Boundary terms in a cluster bound for the Hubbard model on the kagome lattice at n = 5/6

Spin-½ electrons move on an infinite two-dimensional lattice with sites A, B and C in each cell. Each cell's bonds, with the far end's cell offset in brackets, are A–B, A–C, B–C, B–A(1,0), C–A(0,1), B–C(1,−1). Each site has four bonds.

  H = −Σ_bonds t T_ij + Σ_sites U d_i,

with T_ij = Σ_σ (c†_iσ c_jσ + h.c.), n_i = n_i↑ + n_i↓ and d_i = n_i↑ n_i↓. Here t = 1 and U = 2. There are n = 5/6 electrons per site, or 5/2 per cell, and e is the ground-state energy per site.

Take the cluster A00 B00 C00 A01, with sites numbered 1 to 4 in that order. Sites are named by position, so B10 is site B of cell (1,0). Which equalities between the means of equivalent operators raise its lower bound on e most, starting from equal weights?

Bounds are rounded outwards (lower ones down, upper ones up). Gaps and percentages come from the printed numbers.

Averaging a ground state over the lattice's symmetries keeps its energy and gives equivalent terms equal means. All sites are equivalent. So if a cluster operator h has the same total coefficient, for each type of term, as one cell of H − μ Σ n_i, then 3e − 2.5μ = ⟨h⟩, which is at least the lowest level λ of h over all sectors of particle number and Sᶻ. Each bound has its own best μ, and a cluster's means refer to a mixture of the lowest states of h with the right density. The cluster has the bonds 12 13 23 34. Equal weights give
  h = −1.5(T_12 + T_13 + T_23 + T_34) + 1.5(d_1 + d_2 + d_3 + d_4) − μ[0.75(n_1 + n_2 + n_3 + n_4)],
and e ≥ −2.0794 at μ ≈ 0.56. The largest sector has 36 states. Some of the means that should agree are (uncertified)
  d_1 0.109, d_2 0.109, d_3 0.150, d_4 0.167;
  T_12 1.465, T_13 1.012, T_23 1.012, T_34 1.205;
  n_1 0.743, n_2 0.743, n_3 0.831, n_4 1.016.

Upper bounds come from trial states. Uncorrelated sites, filled at random so as to minimize just the on-site terms, have energy 0. A Hartree–Fock state with no appreciable local spins and about equal densities on all sites gives e ≤ −1.4160. Separate strips holding 8/9 of the bonds, in matrix-product states of bond dimension 50, give e ≤ −1.2896. A gap is the distance from a lower bound to −1.4160, relative to the energy 1.4160 gained over the uncorrelated sites.

If operators F and G are equivalent in the lattice, a multiple of F − G may be added to h, and the best one forces ⟨F⟩ = ⟨G⟩. We write S_i for the spin at i, X_ij = Σ_σ (c†_iσ c_jσ + h.c.) n_i,−σ, Y_ij = Σ_σ (c†_iσ c_jσ + h.c.)(n_i,−σ − n_j,−σ)² and S_ij = ½ c†_i σ c_j + h.c. (σ being the Pauli matrices). For the five types of operator whose means disagree most, among simple ones on up to three orbitals, imposing just the most violated relation gives
  n_3 T_12 − n_1 T_23, with mean 0.569: e ≥ −2.0278;
  Y_12 − Y_23, with mean 0.455: e ≥ −2.0467;
  T_12 − T_13, with mean 0.453: e ≥ −2.0334;
  n_3 n_4 − n_1 n_2, with mean 0.360: e ≥ −2.0271;
  n_4 − n_1, with mean 0.273: e ≥ −2.0528.
Each step below makes such trials and keeps the best, reoptimizing all coefficients. An arrow is a translation, and ~ another symmetry.
step | F | G | their sites | ⟨F⟩, ⟨G⟩ before | both after | lower bound | its rise as a share of the starting gap
1 | n_3 n_4 | n_1 n_2 | C00 A01 ~ A00 B00 | 0.681, 0.321 | 0.464 | −2.0271 | 7.9%
2 | S_1·S_3 | S_1·S_2 | A00 C00 ~ A00 B00 | −0.071, −0.342 | −0.166 | −1.9644 | 9.5%
3 | T_12 | T_23 | A00 B00 ~ B00 C00 | 1.265, 0.897 | 1.133 | −1.9493 | 2.3%
4 | n_4 T_23 | n_2 T_34 | A01 B00 C00 ~ B00 C00 A01 | 1.060, 0.862 | 0.992 | −1.9413 | 1.2%
5 | S_1·S_34 | S_4·S_13 | A00 C00 A01 ~ A01 A00 C00 | 0.047, −0.034 | −0.011 | −1.9318 | 1.4%
6 | X_23 | X_13 | B00 C00 ~ A00 C00 | 0.509, 0.367 | 0.428 | −1.9215 | 1.6%
7 | d_3 | d_4 | C00 ~ A01 | 0.160, 0.080 | 0.134 | −1.9105 | 1.7%
8 | n_4 | n_3 | A01 ~ C00 | 0.910, 0.797 | 0.849 | −1.9005 | 1.5%
9 | d_3 T_12 | d_2 T_13 | C00 A00 B00 ~ B00 A00 C00 | 0.066, −0.001 | 0.041 | −1.8923 | 1.2%

At step 5 the largest mismatch, 0.117 between T_34 and T_13, would have gained 0.0032, against 0.0095 for the one kept. Steps 1, 2, 4, 5, 6 and 9 bring in operators that h did not contain. Rounded to three decimals, the final certificate, at μ = 0.895, adds to h
  0.397(n_3 n_4 − n_1 n_2) + 0.47(S_1·S_3 − S_1·S_2) + 0.449(T_12 − T_23) + 0.14(n_4 T_23 − n_2 T_34) + 0.271(S_1·S_34 − S_4·S_13) + 0.206(X_23 − X_13) + 1.316(d_3 − d_4) + 0.657(n_4 − n_3) + 0.613(d_3 T_12 − d_2 T_13).
With 0, 1, 2, … electrons the lowest levels are about 0.00, −4.24, −7.915, −7.914, −7.915, −7.915, −7.45, −4.02, 0.63. The proved minimum gives e ≥ [−7.9149 + 0.895 × 2.5]/3 ≥ −1.8925. A separate certificate, not shown, has less rounded coefficients, and its own minimum over all particle numbers gives −1.8923.

Optimizing the weights of H's terms imposes 9 relations and gives −1.8915. Whole families, with P_ij = c†_i↑ c†_i↓ c_j↓ c_j↑ + h.c. and R_kij = c†_k↑ c†_k↓ (c_i↓ c_j↑ + c_j↓ c_i↑) + h.c., add to that:
family | more relations | lower bound | share of that gap closed
+ X_ij | 9 | −1.8809 | 2.2%
+ S_k·S_ij | 4 | −1.8845 | 1.5%
+ d_k T_ij | 4 | −1.8855 | 1.3%
+ d_k S_i·S_j | 4 | −1.8855 | 1.3%
+ n_k T_ij | 4 | −1.8857 | 1.2%
+ R_kij | 4 | −1.8872 | 0.9%
+ n_k S_i·S_j | 4 | −1.8874 | 0.9%
+ d_i d_j | 3 | −1.8875 | 0.8%
+ n_i d_j | 9 | −1.8885 | 0.6%
+ Y_ij | 3 | −1.8898 | 0.4%
+ n_i n_j | 3 | −1.8907 | 0.2%
+ S_i·S_j | 3 | −1.8907 | 0.2%
+ P_ij | 3 | −1.8912 | 0.1%
+ the families on up to two orbitals together | 33 | −1.8794 | 2.5%
+ the families on up to three orbitals together | 57 | −1.8744 | 3.6%
The first eight families' largest mismatches at the optimized weights are X_13 0.461 against X_43 0.403; S_1·S_23 −0.228 against S_3·S_12 −0.256; d_4 T_13 0.143 against d_1 T_34 0.118; d_1 S_3·S_4 −0.007 against d_4 S_1·S_3 −0.016; n_4 T_13 0.946 against n_1 T_34 0.885; R_413 0.020 against R_134 −0.031; n_1 S_3·S_4 −0.093 against n_4 S_1·S_3 −0.124; d_3 d_4 0.005 against d_1 d_3 0.001.
The last row took 0.2 s from a warm start, and the nine chosen relations reach 91% of its gain over their starting point.

The gap 0.4584 of the best bound splits among the terms of H by the difference of their uncertified means:
term | coefficient per site | mean in the bound | in the best trial state | part of the gap
d_i | 2 | 0.141 | 0.174 | 0.066
T_ij | −2 | 1.078 | 0.882 | 0.392

Result: −1.8744 ≤ e ≤ −1.4160, a gap of 32%. The lower bound comes from adding the families on up to three orbitals together, by a separate certificate that is not shown.